Anticommutation bounds for Ising bonds with mixed axes on a 13-site fragment of the triangular lattice

With Pauli matrices X, Y, Z on 13 sites, H is the sum of
−XᵢXⱼ on i–j = 3–7, 4–5, 4–7, 6–7, 6–9, 7–8, 7–10, 8–12, 10–13
−ZᵢZⱼ on i–j = 3–4, 3–6, 7–11
−YᵢYⱼ on i–j = 1–3, 1–4, 2–3, 2–6, 4–8, 5–8, 6–10, 8–11, 9–10, 10–11, 11–12, 11–13
Bound its lowest eigenvalue E₀.

Bounds, including those on the stars' eigenvalues, are rounded outwards (lower ones down, upper ones up). Percentages come from the printed bounds.

The 24 terms alone give E₀ ≥ −24×1 = −24. If strings P anticommute in pairs, (Σ cP)² = Σ c². Split H into such groups, and add up their minima:
  −X₃X₇ − Z₃Z₄ − Y₂Y₃ ≥ −√3
  −X₄X₅ − Y₅Y₈ ≥ −√2
  −X₄X₇ − Y₁Y₄ ≥ −√2
  −X₆X₇ − Y₆Y₁₀ ≥ −√2
  −X₆X₉ − Z₃Z₆ − Y₂Y₆ ≥ −√3
  −X₇X₈ − Y₄Y₈ ≥ −√2
  −X₇X₁₀ − Z₇Z₁₁ − Y₁₀Y₁₁ ≥ −√3
  −X₈X₁₂ − Y₈Y₁₁ ≥ −√2
  −X₁₀X₁₃ − Y₉Y₁₀ ≥ −√2
  −Y₁Y₃ ≥ −1
  −Y₁₁Y₁₂ ≥ −1
  −Y₁₁Y₁₃ ≥ −1
So E₀ ≥ −3×√3 − 6×√2 − 3×1 ≥ −16.682.

Halving some terms between two groups does better:
  −0.5X₃X₇ − Y₁Y₃ ≥ −√1.25
  −0.5X₃X₇ − Y₂Y₃ ≥ −√1.25
  −X₄X₅ − 0.5Z₃Z₄ − Y₄Y₈ ≥ −1.5
  −X₄X₇ − 0.5Z₃Z₄ − Y₁Y₄ ≥ −1.5
  −X₆X₇ − 0.5Z₃Z₆ − Y₆Y₁₀ ≥ −1.5
  −X₆X₉ − 0.5Z₃Z₆ − Y₂Y₆ ≥ −1.5
  −X₇X₈ − 0.5Z₇Z₁₁ − Y₈Y₁₁ ≥ −1.5
  −X₇X₁₀ − 0.5Z₇Z₁₁ − Y₁₀Y₁₁ ≥ −1.5
  −0.5X₈X₁₂ − Y₅Y₈ ≥ −√1.25
  −0.5X₈X₁₂ − Y₁₁Y₁₂ ≥ −√1.25
  −0.5X₁₀X₁₃ − Y₉Y₁₀ ≥ −√1.25
  −0.5X₁₀X₁₃ − Y₁₁Y₁₃ ≥ −√1.25
So E₀ ≥ −6×√1.25 − 6×1.5 ≥ −15.709.

Or split H into stars, each with half of each of one site's bonds. Their lowest eigenvalues are at least −1 for {1,2}, −1.501 for {3,4,6}, −0.708 for {5,9,12,13}, −2.55 for {7}, −1.803 for {8,10} and −2.062 for {11}, so E₀ ≥ −17.553.

From above, take a stabilizer state with Y₁Y₃ = Y₁Y₄ = Y₂Y₃ = Y₂Y₆ = Y₄Y₈ = Y₅Y₈ = Y₆Y₁₀ = Y₈Y₁₁ = Y₉Y₁₀ = Y₁₁Y₁₂ = Y₁₁Y₁₃ = +1. Then Y₁₀Y₁₁ = Y₁Y₃·Y₁Y₄·Y₂Y₃·Y₂Y₆·Y₄Y₈·Y₆Y₁₀·Y₈Y₁₁ = +1. The other 12 terms average 0, as each anticommutes with one of these (X₃X₇ with Y₁Y₃, X₄X₅ with Y₁Y₄, X₄X₇ with Y₁Y₄, X₆X₇ with Y₂Y₆, X₆X₉ with Y₂Y₆, X₇X₈ with Y₄Y₈, X₇X₁₀ with Y₆Y₁₀, X₈X₁₂ with Y₄Y₈, …). So E₀ ≤ −12×1 = −12.

A Lanczos vector on 8192 states certifies E₀ ≤ −14.21334. Relative to that upper bound, the groups are 11% off, the stars 23% and the stabilizer state 16%. A moment bound minimizes ⟨H⟩ requiring only ⟨O†O⟩ ≥ 0, for O in the span of 1 and:
  the 39 single Paulis (82 moments after symmetry): no gain over −24
  the 24 terms, knowing only which anticommute (Lovász): E₀ ≥ −15.457, 8.7% off
  the terms, with their true products (132 moments): E₀ ≥ −15.457, 8.7% off
  + all strings on a site or bond (922 moments, 0.6 s): E₀ ≥ −14.542, 2.3% off
  + products of touching terms (1522 moments, 2 s): E₀ ≥ −14.253, 0.28% off
  + products of any two terms (4410 moments, 46 s): E₀ ≥ −14.21418, 0.0059% off

Uncertified means of each type of term:
term | Lovász | last relaxation | a ground state
XX | 0.590 | 0.461 | 0.461
ZZ | 0.267 | 0.201 | 0.201
YY | 0.779 | 0.788 | 0.789